An exciton in a polarizable monolayer in a magnetic field

The Rytova–Keldysh attraction with screening length r₀ = 0.5 is v = ∫₀^∞ e^(−t) dt/√(r² + 0.25t²). In excitonic units the relative motion in the continuum plane has H = −½∇² + V, with V = −v + 0.0000125r² for equal masses and zero pseudomomentum in a field B = 0.01. Enclose E, the lowest level with angular momentum m = 2.

Bounds are rounded outwards (lower ones down, upper ones up), and coefficients so as to lower each tangent and raise the parabola. Gaps and percentages come from the printed numbers.

On radial functions, with measure r dr, H = −½(d²/dr² + (1/r)d/dr) + 2/r² + V. Near 0, v ≈ 2 ln(0.5615/r) + 4r, and far out v ≈ 1/r − 0.25/r³. Since V ≥ −1/r, the Coulomb level with no nodes, n = 5/2, gives E ≥ −1²/(2·2.5²) = −2/25. V is convex in 1/r, so it lies above its tangent at r = 6.4, −0.0002 − 0.9897/r. Hence E ≥ −0.0002 − 0.9897²/(2·2.5²) ≥ −0.0786. V is concave in r², so it lies below the parabola −0.1658 + 0.0006923r² that touches at r = 9. Its frequency is ω = √0.0013846, so E ≤ −0.1658 + 3ω ≤ −0.0541.

The positive function ψ = r² (r + 1.2)^(0.1032) exp(−0.406r) has
  Hψ/ψ = V − 0.082418 + 0.8/r + 0.2568992/(r + 1.2) + 0.04627488/(r + 1.2)².
Interval arithmetic shows that this exceeds −0.0779 everywhere, so by Barta's theorem E does too.
Some values, each from the unrounded v:
r | r·v | V | tangent | parabola | Hψ/ψ
0.2 | 0.538 | −2.69 | −4.95 | −0.166 | 1.43
0.8 | 0.846 | −1.06 | −1.24 | −0.165 | 1.53e-4
2 | 0.955 | −0.477 | −0.495 | −0.163 | −0.0749
4 | 0.986 | −0.246 | −0.248 | −0.155 | −0.0776
6 | 0.993 | −0.165 | −0.165 | −0.141 | −0.0776
8 | 0.996 | −0.124 | −0.124 | −0.121 | −0.0777
10 | 0.998 | −0.0985 | −0.0992 | −0.0966 | −0.0776
20 | 0.999 | −0.0450 | −0.0497 | 0.111 | −0.0752
40 | 1.00 | −0.00500 | −0.0249 | 0.942 | −0.0612

Temple's E ≥ ⟨H⟩ − variance/(ρ − ⟨H⟩) needs a floor ρ under all but one level of m = 2. The tangent at r = 12, with n = 7/2, gives 0.00511 − 1.039²/(2·3.5²) ≥ −0.03896. That is used as ρ. The trial φ = r² (1 + 0.53r)exp(−0.53r) has Hφ = r² (0.8427 − 0.0744385r)exp(−0.53r) + Vφ, so ⟨H⟩ ≈ 0.0843 − 0.1619 + 0.0007 = −0.0769, the first term being kinetic, with variance 1.36e-4. Subtracting 1.36e-4/0.0379 gives E ≥ −0.0805.

Lehmann's and Ritz's bounds from r² (1 + αr)exp(−αr), with a geometric sequence of α chosen afresh in each row. The moments (uncertified) are Ritz's, and the variance is that of the mixture with the highest Temple bound. Gaps are relative to the last ⟨v⟩.
functions | first α | ratio | ⟨r⟩ | ⟨v⟩ | variance | lower | upper | gap/⟨v⟩ | seconds, given the α
1 | 0.53 | – | 7.12 | 0.162 | 1.4e-4 | −0.0805 | −0.0768 | 0.024 | 0.007
2 | 0.46 | 2 | 7.71 | 0.154 | 9.9e-6 | −0.07771 | −0.07745 | 0.0017 | 0.01
3 | 0.46 | 1.5 | 7.59 | 0.156 | 5.5e-6 | −0.07763 | −0.07749 | 9.0e-4 | 0.01
5 | 0.3 | 1.5 | 7.59 | 0.156 | 6.4e-7 | −0.077516 | −0.077501 | 9.6e-5 | 0.01
8 | 0.3 | 1.5 | 7.59 | 0.156 | 1.0e-8 | −0.07750148 | −0.07750129 | 1.2e-6 | 0.02
12 | 0.09 | 1.5 | 7.59 | 0.156 | 6.3e-10 | −0.077501335 | −0.077501321 | 9.0e-8 | 0.03

So −0.077501335 ≤ E ≤ −0.077501321. Half of the variance comes from r < 1.8 with one function, and from r < 14 with 12. Relative to ⟨v⟩, the earlier lower bounds fall short of the best upper one by 1.6% (Coulomb), 0.70% (tangent) and 0.26% (Barta).

Varying r₀:
r₀ | tangent | parabola | lower | upper
0.175 | −0.0796 | −0.0544 | −0.07894 | −0.07893
0.35 | −0.0791 | −0.0543 | −0.07828 | −0.07827
0.5 | −0.0786 | −0.0541 | −0.07751 | −0.07750
0.7 | −0.0779 | −0.0538 | −0.07629 | −0.07628
1.4 | −0.0742 | −0.0522 | −0.07152 | −0.07151